Three electrons on a sphere around a monopole

Three electrons move on a continuous sphere of radius R = 5 bohr, pierced evenly by four flux quanta (all Landau levels, no Zeeman term). In units of R and ħ²/mR², and with kinetic momenta π, H = Σ½πᵢ² + ΣV over three pairs, with V = 5/r along the chord r. E is the lowest level with S = 1/2, L = 3.

Bounds are rounded outwards (lower ones down, upper ones up). Gaps come from the printed numbers.

Shells l = 2, 3, 4, 5, … have energies 1, 4, 8, 13, … This symmetry first occurs in the configuration (2)³, and has 1, 5, 5, 4, 2, 10, 3, … multiplets at kinetic energies 3, 6, 9, 10, 12, 13, 15, … So r ≤ 2 gives E ≥ 3 + 3 × 2.5 = 10.5.

In Legendre polynomials 1/r = ΣPₖ and r = 4/3 − (4/5)P₁ − (4/21)P₂ − (4/45)P₃ − (4/77)P₄ − … By exchange symmetry and angular momentum J, that state and the first of some other symmetries have these numbers of pairs.
pair | J | ⟨1/r⟩ = ⟨P₀⟩ + ⟨P₁⟩ + … | ⟨r⟩ | S = 1/2, L = 3 | S = 3/2, L = 3 | S = 1/2, L = 4 | S = 3/2, L = 1
(2)², antisymmetric | 1 | 1 − 5/9 + 1/7 + 0 − 1/189 = 110/189 | 520/297 | 6/5 | 3/5 | 0 | 8/5
(2)², antisymmetric | 3 | 1 + 0 − 8/49 − 5/196 − 1/1764 = 715/882 | 2210/1617 | 3/10 | 12/5 | 3/2 | 7/5
(2)², symmetric | 2 | 1 − 1/3 − 3/49 + 2/49 + 1/441 = 286/441 | 2600/1617 | 3/7 | 0 | 5/7 | 0
(2)², symmetric | 4 | 1 + 4/9 + 4/49 + 1/196 + 1/15876 ≈ 1.5312 | 0.96177 | 15/14 | 0 | 11/14 | 0
For S = 1/2, L = 3, first order is 3 + 5 × (0.6984 + 0.2432 + 0.2779 + 1.6406), so E ≤ 17.301. Bazley's V ≥ Π(ΠV⁻¹Π)⁻¹Π, with Π projecting on this configuration, puts 1/⟨r⟩ for ⟨1/r⟩, giving 3 + 5 × (0.6854 + 0.2195 + 0.2665 + 1.1140) ≈ 14.427, but the untouched levels start at 6, so only that much is proved.

Projecting V + c on all products under a kinetic cut leaves the others above cut − 3c. For example 1/(V + 7.8) ≈ 0.0833 − 0.0217P₁ − 0.0130P₂ − 0.00863P₃ − … Against Rayleigh–Ritz there, relative to the Coulomb shift 11.4:
cut | multiplets | c | lower | upper | gap | time
9 | 6 | 0 | 9.000 | 14.954 | 52% | 30 ms
13 | 17 | 0 | 13.000 | 14.468 | 13% | 50 ms
17 | 36 | 0.8 | 14.394 | 14.433 | 0.34% | 0.14 s
25 | 81 | 3.5 | 14.402 | 14.423 | 0.18% | 0.33 s
38 | 183 | 7.8 | 14.406 | 14.419 | 0.11% | 1.8 s
At the last cut c = 0 would give 14.403. Altogether 14.406 ≤ E ≤ 14.419. In the trial state's main configurations, the projected (and trial) state has weight 0.703 (0.694) in (2)³, 0.245 (0.251) in (2)²(3), 0.043 (0.045) in (2)(3)², 0.006 (0.007) in (2)²(4) and 0.002 (0.003) in (2)(3)(4), and its pairs average P₁ ≈ −0.282 (−0.283), P₂ ≈ −0.021 (−0.022) and P₃ ≈ −0.020 (−0.020).

The same method encloses those other symmetries' lowest levels.
symmetry | first in | first order | lowest level | against E
S = 3/2, L = 3 | (2)³ | 3 + 5 × (0.3492 + 1.9456) ≈ 14.474 | [13.6915, 13.6939] | 0.7121 to 0.7275 below
S = 1/2, L = 4 | (2)³ | 3 + 5 × (1.2160 + 0.4632 + 1.2031) ≈ 17.412 | [14.613, 14.624] | 0.194 to 0.218 above
S = 3/2, L = 1 | (2)³ | 3 + 5 × (0.9312 + 1.1349) ≈ 13.331 | [12.9714, 12.9733] | 1.4327 to 1.4476 below